Sharing the kinetic energy among the terms of a Coulomb-plus-square-root potential for charmonium

In the continuum in three dimensions, H = −0.625∇² + V(r), in GeV and GeV⁻¹, for two quarks of mass 1.6, with V(r) = −0.2/r + 0.7√r. Bound the lowest level E for ℓ = 0, ℓ = 1 and ℓ = 3 by splitting H into two one-term problems. Errors, in brackets, are relative to the kinetic energy.

Bounds are rounded outwards (lower ones down, upper ones up), and the scaled levels ε are rounded down. Errors come from the printed numbers.

Give each term a share x of T = −0.625∇². The lowest level of a sum is at least the sum of the lowest levels, which by scaling are 0.064ε/x for −0.2/r and 0.625·1.12^(4/5) x^(1/5) ε for 0.7√r. Each ε is the level for coefficients of unit size. It depends on λ, where the centrifugal term is (λ² − ¼)/r². For −1/r, ε = −1/(1 + 2λ)². Validated node counts bound ε from below in the other cases. The best shares make ⟨T⟩ equal in the pieces' own ground states. Next, λ²/r² can have its own shares y, so that a piece's kinetic part is proportional to x(−d²/dr² − 1/(4r²)) + yλ²/r², and its own λ is λ√(y/x). The best y make the pieces agree on ⟨1/r²⟩ too. Moments are uncertified, as is a piece's slack, which is its energy in the true state minus its lowest level. Errors are measured from the middle of the true level's interval.

For ℓ = 0, λ = 0.5, and the true level has 1.1257724 < E < 1.1257725, ⟨T⟩ ≈ 0.307 and ⟨1/r²⟩ ≈ 0.794. With ε = −0.25 and 1.83339, equal shares give −0.0320 + 1.0922, or E ≥ 1.060 (21%), and ⟨T⟩ ≈ 0.0640 and 0.437. Shares 0.228 and 0.772 give −0.07018 + 1.19133, or E ≥ 1.1211 (1.5%), with ⟨T⟩ ≈ 0.308 and 0.309, and ⟨1/r²⟩ ≈ 0.985 and 0.751. With both kinds of share:
term | x | y | own λ | ε | level | ⟨1/r²⟩ | share of slack
−0.2/r | 0.15 | 0.329 | 0.74050 | −0.162462 | −0.06932 | 0.805 | 83%
0.7√r | 0.85 | 0.671 | 0.44424 | 1.80189 | 1.19362 | 0.803 | 17%
This sums to E ≥ 1.1243 (0.48%), so y removes 68% of the error. The radial function exp(−½(r/b)²) has ⟨H⟩ ≈ 0.9375/b² − 0.225676/b + 0.725936√b. At b = 1.75 that is 0.3061 − 0.1290 + 0.9603, so E ≤ 1.138 (4.0%). The radial function exp(−½(r/b)^1.5) has ⟨H⟩ ≈ 0.5289523/b² − 0.1785959/b + 0.8334475√b. At b = 1.31 that is 0.3082293 − 0.1363327 + 0.9539243, so E ≤ 1.125821 (0.016%).

For ℓ = 1, λ = 1.5, and the true level has 1.5032229 < E < 1.5032230, ⟨T⟩ ≈ 0.344 and ⟨1/r²⟩ ≈ 0.162. With ε = −0.0625 and 2.30049, equal shares give −0.0080 + 1.3705, or E ≥ 1.362 (41%), and ⟨T⟩ ≈ 0.0160 and 0.548. Shares 0.108 and 0.892 give −0.03704 + 1.53868, or E ≥ 1.5016 (0.47%), with ⟨T⟩ ≈ 0.343 and 0.345, and ⟨1/r²⟩ ≈ 0.183 and 0.160. With both kinds of share:
term | x | y | own λ | ε | level | ⟨1/r²⟩
−0.2/r | 0.055 | 0.132 | 2.3238 | −0.0313528 | −0.036483 | 0.162
0.7√r | 0.945 | 0.868 | 1.4376 | 2.27537 | 1.539547 | 0.162
This sums to E ≥ 1.50306 (0.047%), so y removes 90% of the error. The radial function r exp(−½(r/b)^1.5) has ⟨H⟩ ≈ 0.7592709/b² − 0.1083146/b + 1.01093618√b. At b = 1.48 that is 0.3466357 − 0.0731855 + 1.2298569, so E ≤ 1.503308 (0.025%).

For ℓ = 3, λ = 3.5, and the true level has 1.9816382 < E < 1.9816383, ⟨T⟩ ≈ 0.421 and ⟨1/r²⟩ ≈ 0.0449. With ε = −0.015625 and 2.95445, equal shares give −0.0020 + 1.7601, or E ≥ 1.758 (53%), and ⟨T⟩ ≈ 0.00400 and 0.704. Shares 0.0487 and 0.9513 give −0.020534 + 2.001680, or E ≥ 1.98114 (0.12%), with ⟨T⟩ ≈ 0.422 and 0.421, and ⟨1/r²⟩ ≈ 0.0482 and 0.0448. With both kinds of share:
term | x | y | own λ | ε | level | ⟨1/r²⟩
−0.2/r | 0.022 | 0.0541 | 5.4885 | −0.0069711 | −0.0202796 | 0.0449
0.7√r | 0.978 | 0.9459 | 3.4421 | 2.93846 | 2.0018982 | 0.0449
This sums to E ≥ 1.981618 (0.0048%), so y removes 96% of the error. The radial function r³ exp(−½(r/b)^1.6) has ⟨H⟩ ≈ 1.437234/b² − 0.0748605/b + 1.1779724√b. At b = 1.85 that is 0.4199369 − 0.0404651 + 1.6022157, so E ≤ 1.981688 (0.012%).